Grand potential of free fermions on the diamond lattice with two types of bond at T = 1/2

The infinite diamond lattice has sites A and B in each cell (r₁,r₂,r₃). With a bare letter meaning cell 0, the bonds of type 1 are the translates of A–B and A–B(−1,0,0); those of type 2 are the translates of A–B(0,−1,0) and A–B(0,0,−1). Spinless fermions hop with the one-particle matrix h, whose elements are −3 on type 1 and −1 on type 2, at zero chemical potential. With Boltzmann's constant 1, bound W = −T ln 2 − Ω, where Ω is the grand potential per site.

Bounds are rounded outwards (lower ones down, upper ones up), and the gaps between them come from the printed numbers.

Over h's eigenvalues ε, Ω = ⟨ε⟩/2 − T⟨ln 2cosh(ε/2T)⟩. So W is the mean of g(x) = (1/2) ln cosh(√x) over the spectrum of x = h². As a sum of T ln(1 + x/ν²) over Matsubara frequencies ν, g has derivatives of alternating sign. The largest absolute row sum of h is 8, so x ≤ 64.

Summing the squares in a row of hᵏ gives the diagonal of h²ᵏ.
h²: 2×3² + 2×1² = 20; h⁴: 20² + 2×9² + 8×3² + 2×1² = 636; h⁶: 2×93² + 2×39² + 2×27² + 6×18² + 4×9² + 6×6² + 4×3² + 2×1² = 24320; h⁸: 636² + 2×396² + 8×180² + 2×81² + 2×76² + 8×54² + 6×36² + 8×18² + 8×9² + 8×6² + 2×1² = 1036636.

For k = 0, 1, …, the moments mₖ = ⟨xᵏ⟩ begin 1, 20, 636, 24320, 1036636, 47595600, 2306909760, 116468774400. The means of (64 − x)xᵏ begin 44, 644, 16384, 519844, 18749104, 739208640.

A Gauss, Radau or Lobatto rule replaces the spectrum by a few weighted nodes with the same moments up to order K, fixing none, one or both ends of x's range as nodes. The others are the roots of a polynomial that is orthogonal under the weight which vanishes at those ends. The rule integrates a Hermite interpolant of g, whose remainder has one sign, so rules with a node at 0 give lower bounds and the others upper bounds.
K = 1: Lobatto gives (11/16) g(0) + (5/16) g(64), so W ≥ 1.141.
   Gauss gives g(20), so W ≤ 1.890.
K = 2: Radau gives (59/159) g(0) + (100/159) g(159/5), so W ≥ 1.555.
   Radau gives (484/543) g(161/11) + (59/543) g(64) ≈ 1.3963 + 0.3970, so W ≤ 1.794.
K = 3: Lobatto gives 0.2920 g(0) + 0.6565 g(4096/161) + 0.05154 g(64) ≈ 0 + 1.428 + 0.188, so W ≥ 1.616.
   Gauss, from the roots of 59x² − 2900x + 20476, gives 0.6427 g(8.547) + 0.35725 g(40.606) ≈ 0.7177 + 1.0144, so W ≤ 1.733.
K = 4: Radau, from the roots of 5119x² − 329075x + 4239881, gives 0.2156 g(0) + 0.5743 g(17.83) + 0.2101 g(46.46) ≈ 0 + 1.0135 + 0.6432, so W ≥ 1.656.
   Radau, from the roots of 3827x² − 154023x + 829301, gives 0.5347 g(6.403) + 0.4378 g(33.84) + 0.02750 g(64) ≈ 0.4929 + 1.1217 + 0.1005, so W ≤ 1.716.
K = 5: Lobatto, from the roots of 829301x² − 44466236x + 461844195, gives 0.1784 g(0) + 0.50720 g(14.09) + 0.29708 g(39.53) + 0.017355 g(64) ≈ 0 + 0.776 + 0.831 + 0.063, so W ≥ 1.670.
   Gauss, from the roots of 182813x³ − 14993616x² + 310744287x − 1124958124, gives 0.42748 g(4.573) + 0.45257 g(26.32) + 0.11995 g(51.12) ≈ 0.3119 + 1.0041 + 0.3872, so W ≤ 1.704.

Gaps are relative to the last row's midpoint, W ≈ 1.69, and some odd K are skipped.
K | W ≥ | W ≤ | gap/W
6 | 1.680 | 1.699 | 1.1%
7 | 1.684 | 1.696 | 0.71%
8 | 1.6874 | 1.6938 | 0.38%
10 | 1.6897 | 1.6921 | 0.14%
12 | 1.69054 | 1.69144 | 0.053%
14 | 1.69084 | 1.69120 | 0.021%
These rules and 14 exact moments took 0.2 s. The high-temperature series begins 5 − 53/2 + 2432/9 − 4405703/1260 ≈ −3248, with growing terms. At K = 8, knowing only x ≤ 128 gives W ≤ 1.6947, and having no ceiling W ≤ 1.6953, which multiply the gap by 1.1 and 1.2.

The derivatives of ½√x tanh(√x/2T) and of √x alternate too. At K = 14, the first gives the energy −2.0077 ≤ ⟨H − μN⟩ ≤ −2.0056 per site, hence for the entropy s = (⟨H − μN⟩ − Ω)/T, 0.0594 ≤ s ≤ 0.0644. The second gives −2.029 ≤ Ω ≤ −2.017 at T = 0.